Using the spin of an open shell in a 2-RDM bound: 7 electrons in 6 orbitals of the methyleneamidogen radical with its C–H4 bond stretched to 1.55 Å

The methyleneamidogen radical (CH₂N, SMILES C=[N]), with its C–H4 bond stretched from 1.10 to 1.55 Å. It lies in the xy plane. Bond lengths in Å: C–N 1.21. We keep 7 electrons in 6 localized ROHF/cc-pVDZ orbitals of the doublet, and freeze the other 8. Filled in the mean field: 1 = sp(N), 2 = σ(C–H4), 3 = πz(C–N). Half filled: 4 = p(N) − s(H4). Empty: 5 = πz*(C–N), 6 = σ*(C–H4).

H = Σ h_pq E_pq + ½ Σ (pq|rs)(E_pq E_rs − δ_qr E_ps), where E_pq = a_p†a_q + b_p†b_q, and a and b annihilate up and down electrons. Our bounds are for this finite model, defined by these rounded integrals, with h_pq = h_qp, (pq|rs) = (qp|rs) = (rs|pq) and all others zero. Repulsion integrals under 6 were replaced by their mean field. All energies are in millihartree.
h11 = −3400, h22 = −2615, h33 = −3063, h44 = −3037, h55 = −2757, h66 = −2201, h12 = 30, h14 = −2, h16 = −26, h24 = −329, h26 = −270, h35 = 321, h46 = 271
(11|11) = 768, (11|22) = 259, (11|33) = 479, (11|44) = 571, (11|55) = 490, (11|66) = 290, (22|22) = 536, (22|33) = 350, (22|44) = 326, (22|55) = 381, (22|66) = 519, (33|33) = 518, (33|44) = 469, (33|55) = 516, (33|66) = 369, (44|44) = 573, (44|55) = 466, (44|66) = 348, (55|55) = 546, (55|66) = 404, (66|66) = 541
(13|13) = 42, (14|14) = 77, (15|15) = 57, (16|16) = 14, (23|23) = 13, (24|24) = 51, (25|25) = 20, (26|26) = 140, (34|34) = 18, (35|35) = 152, (36|36) = 10, (45|45) = 15, (46|46) = 60, (56|56) = 19
(11|16) = 25, (11|24) = 95, (11|26) = 22, (11|35) = −174, (11|46) = −122, (22|16) = −14, (22|24) = −48, (22|26) = 34, (22|35) = 71, (22|46) = 49, (33|12) = −6, (33|16) = 6, (33|24) = 63, (33|26) = 78, (33|35) = −42, (33|46) = −59, (44|16) = 10, (44|24) = 81, (44|26) = 19, (44|35) = −113, (44|46) = −93, (55|12) = −7, (55|16) = 6, (55|24) = 56, (55|26) = 95, (55|35) = −19, (55|46) = −56, (66|16) = −11, (66|24) = −38, (66|26) = 31, (66|35) = 66, (66|46) = 46
(12|14) = 15, (12|26) = −7, (13|15) = −47, (14|16) = −30, (15|25) = −7, (16|24) = 7, (16|35) = −10, (16|46) = −8, (23|25) = 14, (23|34) = 6, (23|36) = 8, (23|56) = 14, (24|26) = 37, (24|35) = −38, (24|46) = −49, (25|36) = 12, (25|56) = 16, (26|35) = 48, (26|46) = −32, (34|45) = −15, (34|56) = 7, (35|46) = 54, (36|56) = 10

How cheaply can we narrow the window on the energy E of the lowest doublet, and how much comes from its spin alone? The variational 2-RDM (two-electron reduced density matrix) lower bound, or bootstrap, is a semidefinite program. Its unknowns are the one- and two-body moments (expectation values), and it minimizes ⟨H⟩ under conditions that the true state meets. The moments that it finds, the minimizer, need not be those of any state. They can be taken real, and averaged over spin rotations and the changes of orbitals' signs that leave H unchanged. For an open shell, averaging over rotations makes the program smaller but the bound weaker. We start with the sum rules ⟨N⟩ = 7, ⟨E_pq N⟩ = 7⟨E_pq⟩ and ⟨S²⟩ = ¾, and with ⟨O†O⟩ ≥ 0 for every O that removes two electrons (the P condition), adds two (Q) or moves one (G). Our plan from the start is to take the state with Sz = S in place of the average over rotations. In the first step we compare that with some cheap conditions, and then we set a target for the gap. At each later step we try further conditions, going on to larger ones, up to a limit, if none gains much. We shortlist them by their results, and from that list keep the cheapest that meets the target, or else the cheapest that gains at least two thirds as much as the best.

For orbital 1, say, α1 = a1†a1, β1 = b1†b1, α1′ = 1 − α1, n1 = E11, m1 = 2 − n1, q1 = n1 − 1, S1 is its spin, and s1 projects on single occupation. A configuration lists the number of electrons in each orbital. The upper bound comes from a trial state, here the lowest doublet eigenvector, at −12621.92. Its main configurations, with their weights rounded down, are 222100 88.6%, 220120 2.7%, 212101 2.5%, 202102 1.6%, 212200 0.93%, 221110 0.64%. Numbers are computed in floating point unless they are called proved. Proved bounds are rounded outwards. Unproved energies and gains can be off by 1 in their last digit, as we round them so that they add up. Working uses the printed numbers, an expectation value given without working uses the unrounded moments, and a 0 may be a small number rounded.

Step 1. P, Q and G give −12638.55, which leaves a gap of 16.63. We show a few of the moments, rounded, in units of 10⁻³. We mostly pick ones that differ a lot from the trial state's, or that a test below depends on.
moment | meaning | trial state | minimizer
m2n6 | holes in σ(C–H4) times electrons in σ*(C–H4) | 110 | 145
m3n5 | holes in πz(C–N) times electrons in πz*(C–N) | 136 | 167
S3·S4 | spin correlation of πz(C–N) and orbital 4 | −2 | 8
S4·S5 | spin correlation of orbital 4 and πz*(C–N) | −4 | 9
S4·S6 | spin correlation of orbital 4 and σ*(C–H4) | −13 | −20
E62² | a pair from σ(C–H4) to σ*(C–H4) | −251 | −302
E53E64 | electrons from πz(C–N) to πz*(C–N) and from orbital 4 to σ*(C–H4) | −101 | −166
Against the trial state, the minimizer changes the terms of H that move no electrons by +15.7. Among the others, it saves most on moving a pair from σ(C–H4) to σ*(C–H4) (−7.2), then two electrons from πz(C–N) and orbital 4 to πz*(C–N) and σ*(C–H4) (−7.0), then two electrons from σ(C–H4) and πz(C–N) to πz*(C–N) and σ*(C–H4) (−6.0).

In this step we search separately for inequalities that involve the total spin, and reserve up to two numbered tests for them, even if other kinds of test promise more. To find the other numbered tests, we scan thousands of simple inequalities and equations at the minimizer, and pick a few that it breaks, favouring short ones with a large estimated gain.

(1) Let T = S3 + S5, the spin of πz(C–N) and πz*(C–N), and R = S − T. They must couple to spin ½, so T·S = ½(S² + T² − R²) is 0 if T² = 0, and otherwise has these ranges: T² = ¾, −¼ to ¾; T² = 2, −½ to 1. So T² − T·S ≥ 0.
⟨T·R⟩ = ⟨S1·S3 + S2·S3 + S3·S4 + S3·S6 + S1·S5 + S2·S5 + S4·S5 + S5·S6⟩ = 1 + (−5) + 8 + 6 + 0 + 5 + 9 + (−4) = 20
With T·S = T² + T·R, ⟨T² − T·S⟩ = ⟨−T·R⟩ = −20, which is impossible. The trial state gives 10.9. Mixing in 20/30.9 ≈ 65% of the trial state would repair it, so alone it can close at most that much of the gap.

(2) X = α4 + α6 − α2′ takes integer values, so X(X − 1) ≥ 0.
⟨½X(X − 1)⟩ = ⟨α2′ − α2′α4 − α2′α6 + α4α6⟩ = 46 − 31 − 36 + 13 = −8, which is impossible. The trial state gives 1.6. So alone it can close at most 8/9.6 ≈ 83% of the gap.

Erdahl's T2 condition is ⟨O†O + OO†⟩ ≥ 0 for any sum O of products of a creator followed by two annihilators. The three-body terms cancel.
(3) This tests the amplitude for moving an electron from πz(C–N) to πz*(C–N) with the T2 operators u = a4†a3a5, v = b4†a3b3 and w = b4†a5b5, writing (u,v) for ⟨u†v + vu†⟩.
(u,u) = ⟨α3α4′α5 + α3′α4α5′⟩ = ⟨α5 + α3′α4 − α3′α5 − α4α5⟩ = 49 + 22 − 46 − 29 = −4, which is already impossible
(v,v) = ⟨α3β3β4′ + α3′β3′β4⟩ = ⟨1 − α3′ − β3′ − β4 + α3′β3′ + α3′β4 + β3′β4⟩ = 1000 − 49 − 49 − 506 + 33 + 28 + 22 = 479
(w,w) = ⟨β4′α5β5 + β4α5′β5′⟩ = ⟨β4 − β4α5 − β4β5 + α5β5⟩ = 506 − 23 − 29 + 39 = 493
(u,v) = ⟨a5†b4†b3a4⟩ = 41
(u,w) = ⟨−a4†b5†b4a3⟩ = −41
(v,w) = ⟨a5†b5†b3a3⟩ = −174
For O = 16u − v + w, (O,O) = 256(−4) + 479 + 493 − 32(41) + 32(−41) − 2(−174) = −2328, which is impossible. The trial state gives 376.

T1 is like T2, but for products of three annihilators. T2′ extends T2 by letting each of its two squares add its own single annihilators, on any of the same orbitals, to O. Braces limit O to some orbitals. Three sets in braces give the orbitals for each of O's three factors. We can ask that a few orbitals have a positive reduced density matrix, with only the electron numbers and spins that the other orbitals can complete. Its higher moments are new unknowns, shared with any other condition on those orbitals.
A condition's cost is its number of Lagrange multipliers: one for an equation or inequality, and r(r + 1)/2 for each spin block with r rows, which makes 2034 for P, Q and G. Its least eigenvalue is that of its matrix at the current minimizer, in the moments' units, with a row for each distinct product of operators. Its gain is the rise in the bound when we add it and solve again. A density matrix has a row for each allowed state. Higher moments are chosen to make the least eigenvalue as large as possible, even where kept conditions share them.
Instead of averaging over rotations, we can take the member |ψ⟩ of the multiplet with Sz = S. Its up and down moments are then separate unknowns, the sum rules say that N↑ − 4, N↓ − 3 and S₊ = Σ a_p†b_p annihilate it, and each block has one change in Sz instead of one spin.
To search for good orbitals for a type of condition, we estimate the gains of many choices, solve with up to three of the most promising, and list the best. Other candidates may just take the orbitals of a numbered test. In all we solve with 15 conditions, and list 9.
condition | cost | least eigenvalue | gain
(1) alone | 1 | – | 0.87
(2) alone | 1 | – | 1.46
T2 on {4}†{3,5}{3,5} | 11 | −17 | 1.88
(3) for every choice of orbitals | 60 | – | 1.09
T2′ on {4,6}†{3,5}{3,5,6} | 321 | −18 | 2.33
density matrices of {2,4,6}, {3,4,5}, {3,4,6} and {4,5,6} | 416 | −1.7 | 6.77
T2 on {2,4,6} | 423 | −15 | 3.53
T1 on {3,6}{2,4,6}{2,3,4,5} | 480 | −18 | 6.03
P, Q and G for Sz = S | 5772 | – | 10.20
Taking Sz = S gains most in this table, but we put a low cap on the others' cost. Adding all of T1 instead would gain 11.24 at a cost of 2695. As planned, we take Sz = S from now on, and the gap falls to 6.43. We set a target of 0.7.

Step 2. The unit is now 10⁻⁴.
moment | meaning | trial state | minimizer
m2n5 | holes in σ(C–H4) times electrons in πz*(C–N) | 158 | 399
m3n5 | holes in πz(C–N) times electrons in πz*(C–N) | 1362 | 1527
α4 − β4 | spin density of orbital 4 | 9268 | 9150
α5 − β5 | spin density of πz*(C–N) | 28 | 79
E53E64 | electrons from πz(C–N) to πz*(C–N) and from orbital 4 to σ*(C–H4) | −1006 | −1210

The negative eigenvalues of the whole T1 matrix, over spin orbitals, add up to −1314 in those units, with most weight on products of the orbitals 256 (14%), 236 (8%), 246 (7%) and 235 (6%). Those of T2 add up to −6898, led by 5†35 (3%), 4†26 (3%), 3†26 (3%) and 2†26 (2%).

(4) X = β1′ + β3′ − β5 takes integer values, so X(X − 1) ≥ 0.
⟨½X(X − 1)⟩ = ⟨β5 + β1′β3′ − β1′β5 − β3′β5⟩ = 421 + 13 − 38 − 417 = −21, which is impossible. The trial state gives 10.7.

Spin-resolved P, Q and G count only the part of O|ψ⟩ whose spin equals its Sz = M ≥ 0. With O′ = [S₊, O] and O″ = [S₊, O′], its squared norm is ⟨O†O⟩ − ⟨O′†O′⟩/(2M + 2) + ⟨O″†O″⟩/(2(2M + 2)(2M + 3)). The quadrupole sum rules say that all two-body operators of spin 2 have zero expectation in a doublet.
We solve with 15 conditions, and list 11.
condition | cost | least eigenvalue | gain
(4) for every choice of orbitals | 20 | – | 0.10
quadrupole sum rules | 120 | – | 0.43
T2′ on {1,2} | 216 | −7.3 | 0.01
density matrix of {1,3,5} | 218 | – | 0.21
density matrix of {2,4,6} | 218 | – | 1.02
T1 on {2,4,5,6} | 620 | −42 | 0.82
spin-resolved Q | 786 | −45 | 0.16
spin-resolved P | 786 | −26 | 0.08
T2 on {3,5}†{4,6}{1,2,4} | 1166 | −76 | 1.15
T1 on {2,4,6}{2,4,6}{2,3,5,6} | 1178 | −86 | 2.19
spin-resolved G | 3294 | −45 | 0.65
We keep T1 on {2,4,6}{2,4,6}{2,3,5,6}, and the gap falls to 4.24.

Step 3.
moment | meaning | trial state | minimizer
q4 | excess electrons in orbital 4 | 37 | 102
m3n5 | holes in πz(C–N) times electrons in πz*(C–N) | 1362 | 1478
n5n6 | electrons in πz*(C–N) times electrons in σ*(C–H4) | 163 | 308
α2 − β2 | spin density of σ(C–H4) | 321 | 356
α4 − β4 | spin density of orbital 4 | 9268 | 9170

The negative eigenvalues of T1 add up to −708, led by 235 (10%), 335 (9%), 246 (8%) and 355 (7%). Those of T2 add up to −4191, led by 5†35 (4%), 6†35 (3%), 4†35 (3%) and 3†35 (3%).

(5) X = β3′ + α4 + α6 − β5 − 1 takes integer values, so X(X − 1) ≥ 0.
⟨½X(X − 1)⟩ = ⟨1 − β3′ − α4 + 2 β5 − α6 + β3′α4 − β3′β5 + β3′α6 − α4β5 + α4α6 − β5α6⟩ = 10000 − 452 − 9636 + 2(411) − 628 + 366 − 403 + 100 − 371 + 297 − 113 = −18, which is impossible. The trial state gives 19.6. So alone it can close at most 18/37.6 ≈ 48% of the gap.

(6) This tests the amplitude for moving an electron from orbital 4 to σ*(C–H4) with the T2 operators u = a6†a3b5, v = b4†b3b5, w = b6†b3b5 and x = a6†a3b3.
(u,u) = ⟨α3β5α6′ + α3′β5′α6⟩ = ⟨β5 − α3′β5 + α3′α6 − β5α6⟩ = 50
(v,v) = ⟨β3β4′β5 + β3′β4β5′⟩ = ⟨β5 + β3′β4 − β3′β5 − β4β5⟩ = 50
(w,w) = ⟨β3β5β6′ + β3′β5′β6⟩ = ⟨β5 − β3′β5 + β3′β6 − β5β6⟩ = 10
(x,x) = ⟨α3β3α6′ + α3′β3′α6⟩ = ⟨1 − α3′ − β3′ − α6 + α3′β3′ + α3′α6 + β3′α6⟩ = 9024
(u,v) = ⟨a6†b3†b4a3⟩ = 57
(u,w) = ⟨a3†b6†b3a6⟩ = −19
(u,x) = ⟨b5†b3 − b5†b3α3′ − b5†b3α6⟩ = 465
(v,w) = ⟨b6†b4β3′ − b6†b4β5⟩ = 12
(v,x) = ⟨−a6†b5†b4a3⟩ = 35
(w,x) = ⟨−a6†b5†b6a3⟩ = 22
For O = 19u − 15v + 12w − x, (O,O) = 361(50) + 225(50) + 144(10) + 9024 − 570(57) + 456(−19) − 38(465) − 360(12) + 30(35) − 24(22) = −22858, which is impossible. The trial state gives 15866.

We solve with 27 conditions, and list 12. From a long list like this one we also drop some at random, but never the best of all.
condition | cost | least eigenvalue | gain
(5) alone | 1 | – | 0.04
(6) with any coefficients | 10 | −31 | 0.15
quadrupole sum rules | 120 | – | 0.19
spin-resolved Q | 786 | −10 | 0.06
spin-resolved P | 786 | −3.7 | 0.01
T2 on {3,5}†{4,6}{1,2,4} | 1166 | −22 | 0.21
T1 on {1,2,3,5,6} | 2660 | −43 | 0.81
T2′ on {3,5}†{2,4,6}{2,4,5,6} | 2912 | −23 | 0.31
spin-resolved G | 3294 | −25 | 0.34
all of T1 | 8610 | −54 | 2.00
T2′ on {1,2,3,5} | 9912 | −41 | 0.65
T2 on {2,3,4,5,6}†{2,3,4}{3,5,6} | 17390 | −51 | 1.12
We keep all of T1, and the gap falls to 2.24.

Step 4. The unit is now 10⁻⁵.
moment | meaning | trial state | minimizer
q4 | excess electrons in orbital 4 | 373 | 683
m1m2 | holes in sp(N) times holes in σ(C–H4) | 76 | 503
α2 − β2 | spin density of σ(C–H4) | 3205 | 3438
α4 − β4 | spin density of orbital 4 | 92682 | 92034
E53 | an electron from πz(C–N) to πz*(C–N) | 1366 | 1453
Against the trial state, the minimizer changes the terms of H that move no electrons by +5.05. Among the others, it saves most on moving an electron from πz(C–N) to πz*(C–N) (−1.32), then two electrons from πz(C–N) and orbital 4 to πz*(C–N) and σ*(C–H4) (−1.27), then two electrons from σ(C–H4) and πz(C–N) to πz*(C–N) and σ*(C–H4) (−0.84).

The negative eigenvalues of T2 add up to −9960, led by 5†35 (4%), 2†16 (3%), 3†35 (3%) and 1†15 (3%).

(7) In a doublet, the spins of σ(C–H4) and σ*(C–H4) are correlated equally along every axis, since 3 S2z S6z − S2·S6 has spin 2, which can't couple ½ to ½.
⟨3 S2z S6z − S2·S6⟩ = ⟨−½ α2′α6 + ½ β2′α6 + ½ α2′β6 + a2†b6†b2a6 − ½ β2′β6⟩ = −½(2709) + ½(4151) + ½(1806) + (−355) − ½(2630) = −46, which is impossible.

We solve with 10 conditions, and list 9.
condition | cost | least eigenvalue | gain
quadrupole sum rules | 120 | – | 0.13
density matrix of {1,3,5} | 218 | – | 0.04
spin-resolved P | 786 | −37 | 0.01
spin-resolved Q | 786 | −39 | 0.03
density matrices of {1,2,4}, {1,2,6}, {1,3,4} and {1,3,5} | 872 | – | 0.13
spin-resolved G | 3294 | −128 | 0.17
T2′ on {2,3,4,6} | 9912 | −179 | 0.09
T2 on {2,3,4,5,6}†{2,3,4}{3,5,6} | 17390 | −120 | 0.24
T2 on {1,2,3,4,5,6}†{2,3,4,5,6}{2,3,4,5,6} | 47970 | −225 | 0.78
We keep T2 on {1,2,3,4,5,6}†{2,3,4,5,6}{2,3,4,5,6}, and the gap falls to 1.46.

Step 5. The unit is now 10⁻⁴.
moment | meaning | trial state | minimizer
s4 | orbital 4 singly occupied | 9712 | 9676
m1m2 | holes in sp(N) times holes in σ(C–H4) | 8 | 37
α2 − β2 | spin density of σ(C–H4) | 321 | 340
α4 − β4 | spin density of orbital 4 | 9268 | 9215
E53 | an electron from πz(C–N) to πz*(C–N) | 137 | 140

The negative eigenvalues of T2 add up to −278, led by 1†15 (6%), 1†16 (6%), 1†13 (5%) and 1†12 (5%).

We solve with 7 conditions, and list 6.
condition | cost | least eigenvalue | gain
quadrupole sum rules | 120 | – | 0.08
density matrix of {1,2,4} | 218 | – | 0.03
spin-resolved P | 786 | −1.4 | 0.01
spin-resolved Q | 786 | −5.1 | 0.02
spin-resolved G | 3294 | −2.6 | 0.07
T2 on {1,2,3,5,6}†{1,3,5}{1,2,3,4,5,6} | 41880 | −7.9 | 0.18
We keep T2 on {1,2,3,5,6}†{1,3,5}{1,2,3,4,5,6}, and the gap falls to 1.28.

Step 6. The unit is now 10⁻⁵.
moment | meaning | trial state | minimizer
m1 | holes in sp(N) | 551 | 717
s4 | orbital 4 singly occupied | 97123 | 96841
α2 − β2 | spin density of σ(C–H4) | 3205 | 3390
α4 − β4 | spin density of orbital 4 | 92682 | 92215
E53 | an electron from πz(C–N) to πz*(C–N) | 1366 | 1375

The negative eigenvalues of T2 add up to −1401, led by 5†35 (5%), 3†14 (4%), 1†16 (4%) and 1†11 (4%).

(8) In a doublet, the spins of σ(C–H4) and σ*(C–H4) are correlated equally along every axis, since S2·S6 − 3 S2z S6z has spin 2, which can't couple ½ to ½.
⟨S2·S6 − 3 S2z S6z⟩ = ⟨½ α2′α6 − ½ β2′α6 − ½ α2′β6 − a2†b6†b2a6 + ½ β2′β6⟩ = ½(2662) − ½(4161) − ½(1796) − (−344) + ½(2571) = −18, which is impossible.

We solve with 7 conditions, and list 6.
condition | cost | least eigenvalue | gain
quadrupole sum rules | 120 | – | 0.05
density matrix of {1,2,4} | 218 | – | 0.01
spin-resolved P | 786 | −5.5 | 0.00
spin-resolved Q | 786 | −28 | 0.01
spin-resolved G | 3294 | −28 | 0.07
T2 on {1,2,3,4,5,6}†{1,2,3,5,6}{1,2,3,5,6} | 47970 | −54 | 0.10
We keep spin-resolved G, and the gap falls to 1.21.

We stop here, at our limit of six steps.

The bound falls short of the target. All three spin-resolved conditions and the quadrupole sum rules, in place of our additions, would leave 5.16. Leaving out each addition in turn would lose 0.00, 0.30, 0.35, 0.18 and 0.07. For comparison, P, Q and G for Sz = S would leave 2.24 with all of T1 at a cost of 8610, or 0.34 with all of T2′ at a cost of 109632.

For the conditions that we kept, the Lagrange multipliers write H as a constant plus terms with nonnegative expectation values (a sum-of-squares certificate, too long to print). Rounding them and the trial state, checking in exact arithmetic and rounding the result outwards proves −12623.13 ≤ E ≤ −12621.91.
Evaluating the certificate in the trial state shows where the remaining gap is, rounded so as to add up: 0.03 in P, 0.08 in Q, 0.02 in G, 0.20 in all of T1, 0.23 in T2 on {1,2,3,4,5,6}†{2,3,4,5,6}{2,3,4,5,6}, 0.26 in T2 on {1,2,3,5,6}†{1,3,5}{1,2,3,4,5,6} and 0.39 in spin-resolved G. The other condition has under 0.01.